Three bosons in a triple well, in one dimension

Three bosons (ħ = m = 1) move in the continuum on the whole line, in the potential v(x) = −6.5/cosh²(x + 3) − 6/cosh²(x) − 7/cosh²(x − 3). They have the Rydberg-dressed repulsion w(r) = 0.5/[1 + (r/2)⁶]. E is the lowest level, and E′ the second level.

Bounds, including those on v and orbital energies, are rounded outwards (lower ones down, upper ones up). Tabulated gaps come from the printed numbers.

Cutting the line at ±7 with Neumann conditions can only lower E, and v ≥ −0.010 outside. With one, two or three particles out there, their repulsion dropped and the rest bounded as below, the energy is at least −10.470 − 0.010 = −10.480, −5.451 − 2 × 0.010 = −5.471 or −3 × 0.010 = −0.030. So a lower bound for |x| < 7 holds on the whole line, up to −10.480.

Inside the cuts, orbitals 1 to 3 have energies of at least −5.451, −5.021, −4.701. Dropping w gives E ≥ −3 × 5.451 = −16.353.

A preliminary trial state gives E ≤ −15.42. Bazley's inequality w ≥ P[P(w + c)⁻¹P]⁻¹P − c holds for any projection P and shift c > 0. If P keeps the orbital products with energy under the cutoff −15.42 + 3c, all others stay at or above −15.42, and a finite matrix gives the bound. Projected singly, the pairs in the orbitals (1,1,1), even or odd under exchange, would trade means for harmonic means:
pair | number | ⟨w⟩ | 1/⟨1/(w + 0.3)⟩ − 0.3
(1,1) even | 3 | 0.495 | 0.493
First order is about −16.353 + 3 × 0.495 ≈ −14.868. The cutoff −14.52 keeps eight states and gives −15.426. The best trial state's main configurations in the first eight orbitals have these uncertified weights.
orbitals | energy | in that matrix's lowest state | in the best trial state
(1,1,2) | −2 × 5.451 − 5.021 = −15.923 | 0.9990 | 0.9990
(1,2,3) | −5.451 − 5.021 − 4.701 = −15.173 | 0.0008 | 0.0007
(1,1,3) | −2 × 5.451 − 4.701 = −15.603 | 0.0002 | 0.0002
all others | – | under 0.0005 | 0.0001

Rayleigh–Ritz with walls at ±7 gives upper bounds, and gaps are relative to w's effect, 0.928.
c | cutoff | Neumann states | lower | upper | gap | time
0.3 | −14.52 | 8 | −15.42559 | −15.42463 | 0.10% | 50 ms
1 | −12.42 | 21 | −15.42503 | −15.42467 | 0.039% | 50 ms
2 | −9.42 | 77 | −15.424794 | −15.424740 | 0.0058% | 70 ms
3 | −6.42 | 189 | −15.424771 | −15.424745 | 0.0028% | 90 ms
7 | 5.58 | 1429 | −15.4247556 | −15.4247519 | 0.00040% | 2.5 s
With fewer states, Neumann cuts at ±4 give −15.859 inside and −13.709 outside, and walls there give −15.051. Neumann cuts at ±5 give −15.427 inside and −10.967 outside, and walls there give −15.423. Altogether −15.4247556 ≤ E ≤ −15.4247519. Even without w, the enclosures of the orbital energies would leave a gap of 2.9×10⁻⁶.

The same method encloses the other states.
state | bound without w (inside the cuts) | main orbitals and weight | lower | upper | minus E
second level | −15.923 | (1,2,3), 64% | −15.0357768 | −15.0357729 | [0.3889751, 0.3889827]
third level | −15.603 | (1,2,2), 65% | −14.9770830 | −14.9770791 | [0.4476689, 0.4476765]

Other repulsions give:
w | E | E′ − E
0.05/[1 + (r/2)⁶] | [−16.20250, −16.20249] | [0.33105, 0.33107]
0.125/[1 + (r/2)⁶] | [−15.98006, −15.98004] | [0.18311, 0.18315]
0.25/[1 + (r/2)⁶] | [−15.67281, −15.67280] | [0.06303, 0.06306]
0.75/[1 + (r/2)⁶] | [−15.17747, −15.17741] | [0.22877, 0.22897]